Ground-state bootstrap of two coupled Kerr oscillators with three-photon driving

Bosonic modes a and b have, with no cut-off on the number of quanta,
  H = a†²a² − 3a†a + 0.5(a†³ + a³) + b†²b² − 3b†b + 0.5(b†³ + b³) + 0.5(a†b† + ab).
Bound its lowest eigenvalue E₀ on both sides.

Bounds, including derived ones, are rounded outwards (lower ones down, upper ones up). Widths, growth factors and percentages come from the printed numbers, and keep two significant digits.

H conserves a†a − b†b modulo 3. Means are taken in a ground state, averaged over all phase rotations that fix H, (a, b) → (b, a) and complex conjugation, so they are real. The equations of motion are
  [a, H] = 2a†a² + 1.5a†² − 3a + 0.5b†
  [b, H] = 2b†b² + 1.5b†² + 0.5a† − 3b
Stationarity, ⟨[O, H]⟩ = 0, gives
  O = ab: 2⟨a†a²b⟩ + 2⟨b†ab²⟩ + 1.5⟨b†a²⟩ + 1.5⟨b†²a⟩ + 0.5⟨a†a⟩ − 6⟨ab⟩ + 0.5⟨b†b⟩ + 0.5 = 0
  O = a³: 6⟨a†a⁴⟩ + 4.5⟨a†²a²⟩ − 3⟨a³⟩ + 1.5⟨b†a²⟩ + 9⟨a†a⟩ + 3 = 0
  O = b³: 6⟨b†b⁴⟩ + 4.5⟨b†²b²⟩ + 1.5⟨b†²a⟩ − 3⟨b³⟩ + 9⟨b†b⟩ + 3 = 0
No operator lowers the ground energy, so ⟨O†[H, O]⟩ ≥ 0:
  O = a: −2⟨a†²a²⟩ − 1.5⟨a³⟩ + 3⟨a†a⟩ − 0.5⟨ab⟩ ≥ 0
  O = a†: 2⟨a†²a²⟩ + 1.5⟨a³⟩ + ⟨a†a⟩ + 0.5⟨ab⟩ − 3 ≥ 0
  O = a†a: −4.5⟨a³⟩ − 0.5⟨ab⟩ ≥ 0
  O = a†b: 2⟨a†²b†a²b⟩ − 2⟨a†b†²ab²⟩ + 1.5⟨b†a³b⟩ − 1.5⟨a†ab³⟩ − 0.5⟨a†a²b⟩ + 4⟨a†b†ab⟩ + 0.5⟨b†ab²⟩ − 2⟨b†²b²⟩ − 1.5⟨b³⟩ − ⟨ab⟩ ≥ 0

For a short certificate, H equals −18.4 + Σ v†Gv, where the positive pivots of G's Gaussian elimination show that it is a sum of squares:
  v = (ab, b†b, a†a, 1), G = [0.0368, 0, −0.133, 0.5596; 0, 0.663, −0.03915, −2.2373; −0.133, −0.03915, 0.533, −2.0713; 0.5596, −2.2373, −2.0713, 17.098], pivots ≈ 0.037, 0.66, 0.050, 0.38
    v†Gv = 0.533a†²a² − 0.133(a†²b†a + a†a²b) − 0.0415a†b†ab + 0.663b†²b² − 3.6096a†a + 0.5596(a†b† + ab) − 3.8116b†b + 17.098
  v = (a², b†a, b, a†), G = [0.467, 0.133, −0.137, 0.5; 0.133, 0.0415, −0.0454, 0.137; −0.137, −0.0454, 0.0616, −0.132; 0.5, 0.137, −0.132, 0.552], pivots ≈ 0.47, 0.0036, 0.010, 0.0060
    v†Gv = 0.467a†²a² + 0.133(a†²b†a + a†a²b) + 0.0415a†b†ab + 0.5(a†³ + a³) − 0.0454(a†b² + b†²a) + 0.5935a†a − 0.132(a†b† + ab) + 0.0616b†b + 0.552
  v = (b², a, b†), G = [0.337, 0.0454, 0.5; 0.0454, 0.0161, 0.0724; 0.5, 0.0724, 0.75], pivots ≈ 0.34, 0.010, 0.0056
    v†Gv = 0.337b†²b² + 0.0454(a†b² + b†²a) + 0.5(b†³ + b³) + 0.0161a†a + 0.0724(a†b† + ab) + 0.75b†b + 0.75
So E₀ ≥ −18.4. With squares only, the optimum has ⟨(a†a − 3)(a†a − 4)⟩ = −0.056, which no whole number of quanta allows. Imposing the sign of such products, near the mean numbers that diagonalization gives for the Kerr modes and their total, closes 0.20% of its distance from the best upper bound found below.

By themselves, squares O†O with O above degree 2 add nothing, since their leading terms can't cancel. They count in the rows that impose both ⟨O†O⟩ ≥ 0 and ⟨O†[H, O]⟩ ≥ 0, which do not use the products. The table has the least and greatest ⟨H⟩ that the constraints allow, for all O up to a degree, from exactly checked semidefinite duals. The width between them is relative to 1.03, the best upper bound's gain over the best coherent state, whose energy is about −12.040.

constraints | free moments | lower | upper | width | seconds
squares only | 8 | −17.5054 | none | — | 0.02
squares and such products | 8 | −17.4967 | none | — | 0.04
both, degree 2 | 12 | −17.5054 | −3.139 | 14 | 0.04
both, degree 3 | 29 | −13.931 | −5.168 | 8.5 | 0.1
both, degree 4 | 52 | −13.141 | −8.788 | 4.2 | 0.5
both, degree 5 | 78 | −13.07478 | −11.893 | 1.1 | 3
both, degree 6 | 121 | −13.07446023 | −13.020 | 0.053 | 26

A trial state with 30 oscillator states a mode gives E₀ ≤ −13.07446020. With constraints left out at degree 5, each bound's distance from the opposite end of the best interval, [−13.07446023, −13.07446020], grows by the factor in brackets:

restriction | lower | upper
O above degree 2 only annihilates | −15.924 (×8900) | −4.143 (×7.6)
O above degree 2 has at most one creation operator | −13.307 (×730) | −8.196 (×4.1)
no O above degree 2 mixes modes | −13.219 (×450) | −8.466 (×3.9)
⟨O†[H, O]⟩ ≥ 0 only to degree 4, stationarity kept | −13.07516 (×2.2) | −10.665 (×2.0)
⟨O†O⟩ only to degree 4 | −13.0793 (×15) | −11.150 (×1.6)

With ⟨H⟩ at most the trial state's energy, the constraints bound other means, beside uncertified values.

mean of | certified at degree 5 | an optimum with squares only
a†a | [2.86659, 2.86752] | 3.54
a†²a² | [7.2667, 7.2715] | 9.18
a†b† + ab | [−4.0093, −4.0046] | −4.12
a†b†ab | [8.3915, 8.3972] | 12.72

The best coherent state, rounded to a = −1.7 + 0.1i and b = 0.9 + 1.4i, gives E₀ ≤ −12.022. The ratio ⟨a†²a²⟩/⟨a†a⟩² is in [0.8837, 0.8849], so the number distribution is narrower than Poisson's. The covariance of a†a and b†b is positive, in [0.168, 0.180].